Slowest relaxation of a stirred mixture of 3 species

N particles react by
2A ⇌ 2B, k = 1 forward, 1 back
2A ⇌ B + C, k = 1 forward, 3 back
A + B ⇌ 2B, k = 1 forward, 1 back
A + C ⇌ B + C, k = 1 forward, 1 back
A + C ⇌ 2C, k = 1 forward, 3 back
at rates k·nn′/N, or k·n(n − 1)/N for like reactants. Bound the master equation's least nonzero decay rate Δ, over all compositions, as N → ∞.

All bounds are rounded outwards (lower ones down, upper ones up). The percentage width comes from the printed bounds.

Write dp/dt = −Hp/N. Detailed balance holds at A:B:C = 3:3:1, so H is similar to a sum of positive terms hᵢⱼ, one for each pair of particles. Two particles: H = [[4,0,0,−2,−3,0], [0,1,0,−2,0,0], [0,0,2,0,−1,−6], [−2,−1,0,4,0,0], [−2,0,−1,0,4,0], [0,0,−1,0,0,6]] on AA,AB,AC,BB,BC,CC. So a pair term has norm at most 7.465.

Upper bounds. The fractions obey a′ = −4a² − ab − 2ac + 3b² + 7bc + 3c², b′ = 3a² + ab + ac − 3b² − 4bc, c′ = a² + ac − 3bc − 3c². Near an equilibrium, linear observables are eigenfunctions up to an error of order 1/√N, so each nonzero eigenvalue x of the linearized dynamics is at least Δ. Its matrix is minus the Jacobian. For example, by composition A:B:C,
3:3:1 has [[29,−22,−21], [−22,19,9], [−7,3,12]]/7, x(7x² − 60x + 67) = 0, so Δ ≤ (30 − √431)/7 ≤ 1.320.

Lower bounds. H² sums products of pair terms that coincide (≥ 0), share one particle (T) or are disjoint (R ≥ 0). If T + tR ≥ κH for n particles and some fixed t, averaging over the n-subsets of N particles gives T + tR(n − 3)/(N − 3) ≥ κH(N − 2)/(n − 2). For large N the left side is at most H², so Δ ≥ κ/(n − 2). For n = 3, κ is the least generalized eigenvalue away from the zero mode. On the class of connected states on which H acts:
AAA,AAB,AAC,ABB,ABC,ACC,BBB,BBC,BCC,CCC: H = [[12,0,0,−2,−3,0,0,0,0,0], [0,6,0,−2,0,0,−6,−6,0,0], [0,0,8,0,−1,−6,0,−2,−6,0], [−6,−2,0,6,0,0,−6,0,0,0], [−6,0,−2,0,7,0,0,−4,−6,0], [0,0,−2,0,0,10,0,0,−2,−18], [0,−2,0,−2,0,0,12,0,0,0], [0,−2,−2,0,−2,0,0,12,0,0], [0,0,−2,0,−1,−2,0,0,14,0], [0,0,0,0,0,−2,0,0,0,18]], T = [[96,0,0,−20,−33,0,12,12,18,0], [0,32,12,−6,9,0,−48,−60,0,0], [0,4,46,0,−1,−54,0,−20,−66,108], [−60,−6,0,36,12,0,−66,12,0,0], [−66,6,−2,8,46,18,0,−50,−66,0], [0,0,−18,0,3,88,0,4,−24,−360], [12,−16,0,−22,0,0,102,0,0,0], [12,−20,−20,4,−25,12,0,100,6,0], [6,0,−22,0,−11,−24,0,2,130,18], [0,0,4,0,0,−40,0,0,2,234]], κ = −1.264
That proves nothing.

Lower bounds on Δ as n grows. Knabe's version uses only the n-particle gap ε and the pair term's norm, and the other columns are κ/(n − 2):
n | largest matrix | gap ε of H ≥ | Knabe (ε − 7.465)/(n − 2) | t = 0 | t = 1 | t = 100 | seconds
3 | 10 | 2.027 | none | fails (≈ −1.3) | fails (≈ −1.3) | fails (≈ −1.3) | 0.02
4 | 15 | 3.417 | none | fails (≈ −0.19) | fails (≈ −0.058) | 1.17 | 0.02
5 | 21 | 4.762 | none | 0.224 | 0.387 | 1.263 | 0.03
7 | 36 | 7.423 | none | 0.606 | 0.752 | 1.294 | 0.03
10 | 66 | 11.39 | 0.490 | 0.847 | 0.961 | 1.306 | 0.04
15 | 136 | 18 | 0.810 | 1.01 | 1.09 | 1.3120 | 0.1
25 | 351 | 31.2 | 1.03 | 1.14 | 1.19 | 1.3156 | 0.7

So 1.3156 ≤ Δ ≤ 1.320, a width of 0.33% of the upper bound. A worst state (uncertified) at n = 25, t = 100 has mean composition 41:42:17%, against 43:43:14% for the best equilibrium above.